A Schur complement for the quantum dimer model on a strip of six triangles

The bonds ⟨ij⟩ are 1–2, 1–3, 2–3, 2–4, 3–4, 3–5, 4–5, 4–6, 5–6, 5–7, 6–7, 6–8, 7–8. The states are the coverings of all sites by disjoint bonds. Each way of re-pairing two dimers has amplitude −t, and adds v to the energy of the covering that allows it. Enclose the lowest eigenvalue E₀ for
  (a) t = 1; v = −2
  (b) t = 3; v = 5
  (c) t = 1; v = −3
  (d) t = 2; v = −3

Bounds, including intermediate ones, are rounded outwards (lower ones down, upper ones up). Percentages come from the rounded numbers as printed.

(a) No off-diagonal element is positive, so by Perron–Frobenius some ground state is nonnegative and has every symmetry. Up to the site permutation (1 8)(2 7)(3 6)(4 5), the amplitudes (with their weights) are ψ₁ on [1–2 3–4 5–6 7–8] (1), ψ₂ on [1–2 3–4 5–7 6–8] (2), ψ₃ on [1–2 3–5 4–6 7–8] (1), ψ₄ on [1–3 2–4 5–7 6–8] (1). The weight w counts the configurations that share an amplitude. H is symmetric for the squared norm Σ wψ², and ⟨H⟩ = Σ wψ(Hψ)/Σ wψ². On the amplitudes, H acts as
  (Hψ)₁ = −6ψ₁ − 2ψ₂ − ψ₃
  (Hψ)₂ = −ψ₁ − 4ψ₂ − ψ₄
  (Hψ)₃ = −ψ₁ − 2ψ₃
  (Hψ)₄ = −2ψ₂ − 4ψ₄

Single out ψ₁, which has the lowest diagonal entry. Call its index a, and write Hₐₖ for the coefficient of ψₖ in (Hψ)ₐ. The block Q of the other amplitudes has no positive off-diagonal element. So for any positive vector u, it exceeds the diagonal matrix of the ratios dₖ = (Qu)ₖ/uₖ by a sum of squares. Eliminating those amplitudes then proves H ≥ E, if E is below every dₖ and Σₖ HₐₖHₖₐ/(dₖ − E) ≤ Hₐₐ − E. With u = (1, …, 1) the ratios are −5, −2, −6, and E = −7.14 passes:
  2/(−5 + 7.14) + 1/(−2 + 7.14) ≤ 1.1292 ≤ −6 + 7.14 = 1.14.

With u = (4, 2, 3) the ratios are −19/4, −2, −20/3, and E = −7.07 passes:
  2/(−19/4 + 7.07) + 1/(−2 + 7.07) ≤ 1.0594 ≤ −6 + 7.07 = 1.07.

For an upper bound, ψ = (14, 6, 3, 4) has Hψ = (−99, −42, −20, −28) and ⟨H⟩ = (−1386 − 504 − 60 − 112)/(196 + 72 + 9 + 16) = −2062/293 ≤ −7.0375. Second-order perturbation theory, Hₐₐ − Σₖ HₐₖHₖₐ/(Hₖₖ − Hₐₐ), gives −6 − 1 − 1/4 = −7.25, provably too low.

Hence −7.07 ≤ E₀ ≤ −7.0375, a gap of 3.1% of the trial energy's depth below the best unsymmetrized configuration (at −6). Numerically (uncertified) E₀ ≈ −7.0386, so the lower bound has 97% of the slack.

(b) Now
  (Hψ)₁ = 15ψ₁ − 6ψ₂ − 3ψ₃
  (Hψ)₂ = −3ψ₁ + 10ψ₂ − 3ψ₄
  (Hψ)₃ = −3ψ₁ + 5ψ₃
  (Hψ)₄ = −6ψ₂ + 10ψ₄

Single out ψ₃. With u = (1, …, 1) the ratios are 9, 4, 4, and E = 3.39 passes:
  9/(9 − 3.39) ≤ 1.6043 ≤ 5 − 3.39 = 1.61.

With u = (19, 16, 15) the ratios are 189/19, 29/8, 18/5, and E = 3.58 passes:
  9/(189/19 − 3.58) ≤ 1.4135 ≤ 5 − 3.58 = 1.42.

For an upper bound, ψ = (11, 9, 23, 8) has Hψ = (42, 33, 82, 26) and ⟨H⟩ = (462 + 594 + 1886 + 208)/(121 + 162 + 529 + 64) = 525/146 ≤ 3.5959. Second-order perturbation theory gives 5 − 9/10 = 4.1, provably too high.

Hence 3.58 ≤ E₀ ≤ 3.5959, a gap of 1.1% of the trial energy's depth below the best unsymmetrized configuration (at 5). Numerically E₀ ≈ 3.5939, so the lower bound has 87% of the slack.

(c) Now
  (Hψ)₁ = −9ψ₁ − 2ψ₂ − ψ₃
  (Hψ)₂ = −ψ₁ − 6ψ₂ − ψ₄
  (Hψ)₃ = −ψ₁ − 3ψ₃
  (Hψ)₄ = −2ψ₂ − 6ψ₄

Single out ψ₁. With u = (1, …, 1) the ratios are −7, −3, −8, and E = −9.85 passes:
  2/(−7 + 9.85) + 1/(−3 + 9.85) ≤ 0.8478 ≤ −9 + 9.85 = 0.85.

With u = (4, 2, 3) the ratios are −27/4, −3, −26/3, and E = −9.81 passes:
  2/(−27/4 + 9.81) + 1/(−3 + 9.81) ≤ 0.8005 ≤ −9 + 9.81 = 0.81.

For an upper bound, ψ = (13, 4, 2, 2) has Hψ = (−127, −39, −19, −20) and ⟨H⟩ = (−1651 − 312 − 38 − 40)/(169 + 32 + 4 + 4) = −2041/209 ≤ −9.7655. Second-order perturbation theory gives −9 − 2/3 − 1/6 ≈ −9.833, provably too low.

Hence −9.81 ≤ E₀ ≤ −9.7655, a gap of 5.8% of the trial energy's depth below the best unsymmetrized configuration (at −9). Numerically E₀ ≈ −9.7660, so the lower bound has 99% of the slack.

(d) Now
  (Hψ)₁ = −9ψ₁ − 4ψ₂ − 2ψ₃
  (Hψ)₂ = −2ψ₁ − 6ψ₂ − 2ψ₄
  (Hψ)₃ = −2ψ₁ − 3ψ₃
  (Hψ)₄ = −4ψ₂ − 6ψ₄

Single out ψ₁. With u = (1, …, 1) the ratios are −8, −3, −10, and E = −11.66 passes:
  8/(−8 + 11.66) + 4/(−3 + 11.66) ≤ 2.6477 ≤ −9 + 11.66 = 2.66.

With u = (4, 2, 3) the ratios are −15/2, −3, −34/3, and E = −11.49 passes:
  8/(−15/2 + 11.49) + 4/(−3 + 11.49) ≤ 2.4762 ≤ −9 + 11.49 = 2.49.

For an upper bound, ψ = (8, 4, 2, 3) has Hψ = (−92, −46, −22, −34) and ⟨H⟩ = (−736 − 368 − 44 − 102)/(64 + 32 + 4 + 9) = −1250/109 ≤ −11.4678. Second-order perturbation theory gives −9 − 8/3 − 2/3 ≈ −12.333, provably too low.

Hence −11.49 ≤ E₀ ≤ −11.4678, a gap of 0.90% of the trial energy's depth below the best unsymmetrized configuration (at −9). Numerically E₀ ≈ −11.4691, so the lower bound has 94% of the slack.